He⁺ in a hard sphere with an electric field and a magnetic field

In atomic units and without spin, H = ½(p + A)² − 2/r + 6z, with A = 4(−y, x, 0), in the continuum ball r < 1, with ψ = 0 at its wall. Enclose E, the lowest level with L_z = 0. Levels are counted within that sector.

Bounds are rounded outwards (lower ones and floors down, upper ones up). Gaps come from the printed numbers.

Split off U = 6z + 8(x² + y²), which is at least −6 in the ball. The rest, including 4L_z, separates, and local energies bound its first levels:
level | orbital | at least | with U = −6
1 | 1s | −0.51 | −6.51
2 | 2p | 6.30 | 0.30
3 | 3d | 13.31 | 7.31

Try f = (1 − r)Y(0, 0), where Y(ℓ, m) are normalized spherical harmonics with Condon–Shortley signs.
  zY(0, 0) = r[(√3/3)Y(1, 0)], and ⟨r⟩ = 1/2.
  (x² + y²)Y(0, 0) = r²[(2/3)Y(0, 0) − (2√5/15)Y(2, 0)], and ⟨r²⟩ = 2/7.
With ⟨½p²⟩ = 5 and ⟨1/r⟩ = 5/2, E ≤ 5 − 5 + 32/21 ≤ 1.53, and the variance is 20.50. Temple's bound E ≥ ⟨H⟩ − variance/(ρ − ⟨H⟩) needs a floor ρ under level 2 but above ⟨H⟩, and 0.30 is too low.

To raise it, replace U by sU − 6(1 − s), so that every level rises with s. A floor ρ for one level then stays valid at larger s. There, each negative root of (H − ρ)v = μ(H − ρ)²v in a basis gives a floor ρ + 1/μ for one of the levels below (Lehmann). With 105 polynomials, and each s chosen beforehand from their Ritz values:
s | floor used | new floors, from level 1 | seconds, given the matrices
1 | 7.31 for level 3 | 0.19, 7.03 | 0.004
With ρ = 7.03 as the floor for level 2, the single function f gives about 1.524 − 20.50/5.506, so E ≥ −2.2. Two orthogonal functions, each normalized, do better:
function | row of H | row of H² | coefficient
(1 − r)Y(0, 0) | 1.524, 3.654 | 22.825, 83.673 | 5
(1 − r)(r − 1/2)Y(0, 0) | 3.654, 15.778 | 83.673, 402.057 | −1
That mixture has ⟨H⟩ ≈ 17.338/26 ≈ 0.667, ⟨H²⟩ ≈ 135.952/26 ≈ 5.229 and variance 4.78, so −0.09 ≤ E ≤ 0.67.

Lehmann's lower bound is Temple's for the best mixture. Here it and Ritz's upper bound use polynomials in r, x, y and z that vanish at the wall, and Δ ≈ 6.84 is the distance to level 2.
degree | functions | Lehmann from 0.30 | Lehmann from 7.03 | Ritz | gap/Δ | seconds, given the matrices
1 | 1 | no bound | −2.2 | 1.6 | 0.56 | 0.003
2 | 3 | no bound | −0.09 | 0.35 | 0.064 | 0.003
3 | 6 | −7.2 | 0.171 | 0.214 | 0.0063 | 0.003
4 | 10 | −0.58 | 0.1961 | 0.1988 | 3.9e-4 | 0.003
5 | 15 | 0.109 | 0.19710 | 0.19760 | 7.3e-5 | 0.003
7 | 28 | 0.19712 | 0.1974947 | 0.1975000 | 7.7e-7 | 0.004

The best function has ⟨z⟩ ≈ −0.128 (f has 0) and ⟨x² + y²⟩ ≈ 0.126 (f has 0.190), and its largest weights are 0.94111 on Y(0, 0), 0.05346 on Y(1, 0), 0.00521 on Y(2, 0), 2.1e-4 on Y(3, 0) and 9.5e-6 on Y(4, 0) (uncertified).

Scaling the applied fields:
factor | steps in s | level 2's floor before | after | lower | upper
0.1 | 0 | 5.70 | 5.70 | −0.4922 | −0.4921
0.3 | 1 | 4.50 | 6.37 | −0.4305 | −0.4304
0.7 | 1 | 2.10 | 6.67 | −0.1387 | −0.1386
1 | 1 | 0.30 | 7.03 | 0.1974 | 0.1975
1.3 | 3 | −1.50 | 7.46 | 0.5994 | 0.5995